Three qubits, and one mode with anisotropic coupling

With Pauli matrices X, Y, Z and an untruncated oscillator a, in units of a's quantum,
H = Z₁ + Z₂ + 2Z₃ + a†a + [(0.6(X₁ − X₂ + X₃) − 0.3i(Y₁ − Y₂ + Y₃))a† + h.c.].
Bound the ground energy E from below, by sums of squares and by constraints on the ground state's moments.

Bounds are rounded outwards (lower ones down, upper ones up). Gaps and percentages come from the printed numbers, unless stated otherwise.

H is real and commutes with Z₁Z₂Z₃(−1)^(a†a). A Ritz state with up to 16 quanta gives E ≤ −4.56916, which is S ≈ 0.569 below the uncoupled level at −4.000. Dropping the square A†A with A = 0.6(X₁ − X₂ + X₃) − 0.3i(Y₁ − Y₂ + Y₃) + a leaves −1.35 + 0.64(Z₁ + Z₂) + 1.64Z₃ + 0.72(X₁X₂ − X₁X₃ + X₂X₃) + 0.18(Y₁Y₂ − Y₁Y₃ + Y₂Y₃), so E ≥ −4.6537, a gap of 0.15 S.

Any other squares A†A may be dropped too, if what remains acts on the qubits alone. Letting A combine a, a† and qubit operators of the same symmetry gives −4.5840, closing 82% of that gap. Further terms in A, the best pair first, with the runners-up in brackets:
X₁X₂a and X₁X₂a†: −4.5755, 93% closed (in their place, the pair with Z₁Z₂a would reach about −4.5758 and that with Z₁Z₂Z₃a −4.5760).
iY₁X₃a and iY₁X₃a†: −4.5750, 93% closed (in their place, the pair with iY₂X₃a would reach about −4.5750 and that with X₁Z₂X₃a −4.5750).
X₂X₃a and X₂X₃a†: −4.5747, 93% closed (in their place, the pair with Z₁a would reach about −4.5747 and that with X₁Z₂X₃a −4.5747).
X₁X₂Z₃a and X₁X₂Z₃a†: −4.5727, 96% closed (in their place, the pair with iX₂Y₃a would reach about −4.5738 and that with iX₁Y₃a −4.5738).

Allowing every A that is linear in the oscillator is the same as minimizing ⟨H⟩ over moments of degree 2 with all ⟨A†A⟩ ≥ 0, and gives −4.5724. An eigenstate also has ⟨[H, O]⟩ = 0, which that optimum violates. Of the most violated cases, these four gain most, with shares from unrounded bounds:
[H, X₃a] = −0.6 − 0.3Z₃ − 0.6(X₁X₃ − X₂X₃) + 0.3i(Y₁X₃ − Y₂X₃) − X₃a + 4iY₃a + 0.6(Z₃a² − Z₃a†a) has the mean −0.074. Imposed alone, it closes 33% of what is left.
[H, X₁X₂X₃a] = −0.6(X₁X₂ − X₁X₃ + X₂X₃) − 0.3(X₁X₂Z₃ − X₁Z₂X₃ + Z₁X₂X₃) − X₁X₂X₃a + 4iX₁X₂Y₃a + 2i(X₁Y₂X₃a + Y₁X₂X₃a) + 0.6(X₁X₂Z₃a² − X₁X₂Z₃a†a − X₁Z₂X₃a² + X₁Z₂X₃a†a + Z₁X₂X₃a² − Z₁X₂X₃a†a) has the mean 0.085. Imposed alone, it closes 32% of what is left.
[H, X₂Z₃a] = 0.6Z₃ + 0.3(X₂X₃ + Z₂Z₃) − 0.6iX₂Y₃ − 0.6X₁X₂Z₃ + 0.3iY₁X₂Z₃ − X₂Z₃a + 2iY₂Z₃a − 0.6(X₂X₃a² − X₂X₃a†a + Z₂Z₃a² − Z₂Z₃a†a) − 1.2i(X₂Y₃a² + X₂Y₃a†a) has the mean 0.077. Imposed alone, it closes 30% of what is left.
[H, X₁Z₃a] = −0.6Z₃ + 0.3(X₁X₃ − Z₁Z₃) − 0.6iX₁Y₃ + 0.6X₁X₂Z₃ − 0.3iX₁Y₂Z₃ − X₁Z₃a + 2iY₁Z₃a − 0.6(X₁X₃a² − X₁X₃a†a − Z₁Z₃a² + Z₁Z₃a†a) − 1.2i(X₁Y₃a² + X₁Y₃a†a) has the mean −0.077. Imposed alone, it closes 30% of what is left.
A ground state has ⟨O†[H, O]⟩ ≥ 0 as well, since O cannot lower its energy. One case limits the fourth moment:
O = a²: ⟨1.2(X₁a†²a − X₂a†²a + X₃a†²a) − 0.6i(Y₁a†²a − Y₂a†²a + Y₃a†²a) + 2a†²a²⟩ ≤ 0.

In the table O runs over the products whose commutator fits the degree, and ⟨Oᵢ†[H, Oⱼ]⟩ is a positive matrix. A row keeps the bound from a subset of its constraints if that came out higher.
constraints | moments | lower bound | gap/S | time
degree 2: squares | 103 | −4.5724 | 0.0057 | 20 ms
and [H, O] | 103 | −4.56958 | 7.4e-4 | 30 ms
and O†[H, O] | 103 | −4.56958* | 7.4e-4 | 90 ms
degree 4: squares alone | 251 | −4.5724 | 0.0057 | 0.2 s
and O†[H, O] for O = a² | 251 | −4.57008 | 0.0016 | 0.1 s
and [H, O] | 251 | −4.56931 | 2.6e-4 | 0.2 s
and O†[H, O] | 251 | −4.56931* | 2.6e-4 | 3 s
*Proved, but the solver was too inaccurate to tell whether these constraints give more.
Squares of degree 4 alone gain nothing, as their quartic terms cannot cancel. The solver's residuals are bounded with the ground state's ‖aᵏψ‖ ≤ 2.7ᵏ, which follows from taking those powers for O. Maximizing ⟨H⟩ under the last row's constraints gives E ≤ −4.558 with no trial state.

With ⟨H⟩ held below the Ritz bound, the sixth row encloses these moments of the equal mixture of ground states:
moment | first row's optimum (uncertified) | proved
⟨Z₁⟩ | −0.548 | [−0.527, −0.521]
⟨Z₂⟩ | −0.548 | [−0.527, −0.521]
⟨Z₃⟩ | −0.773 | [−0.772, −0.770]
⟨X₁a⟩ | −1.187 | [−1.207, −1.199]
⟨iY₁a⟩ | 0.056 | [0.020, 0.026]
⟨X₂a⟩ | 1.187 | [1.199, 1.207]
⟨iY₂a⟩ | −0.056 | [−0.026, −0.020]
⟨X₃a⟩ | −0.901 | [−0.919, −0.913]
⟨iY₃a⟩ | 0.031 | [0.035, 0.038]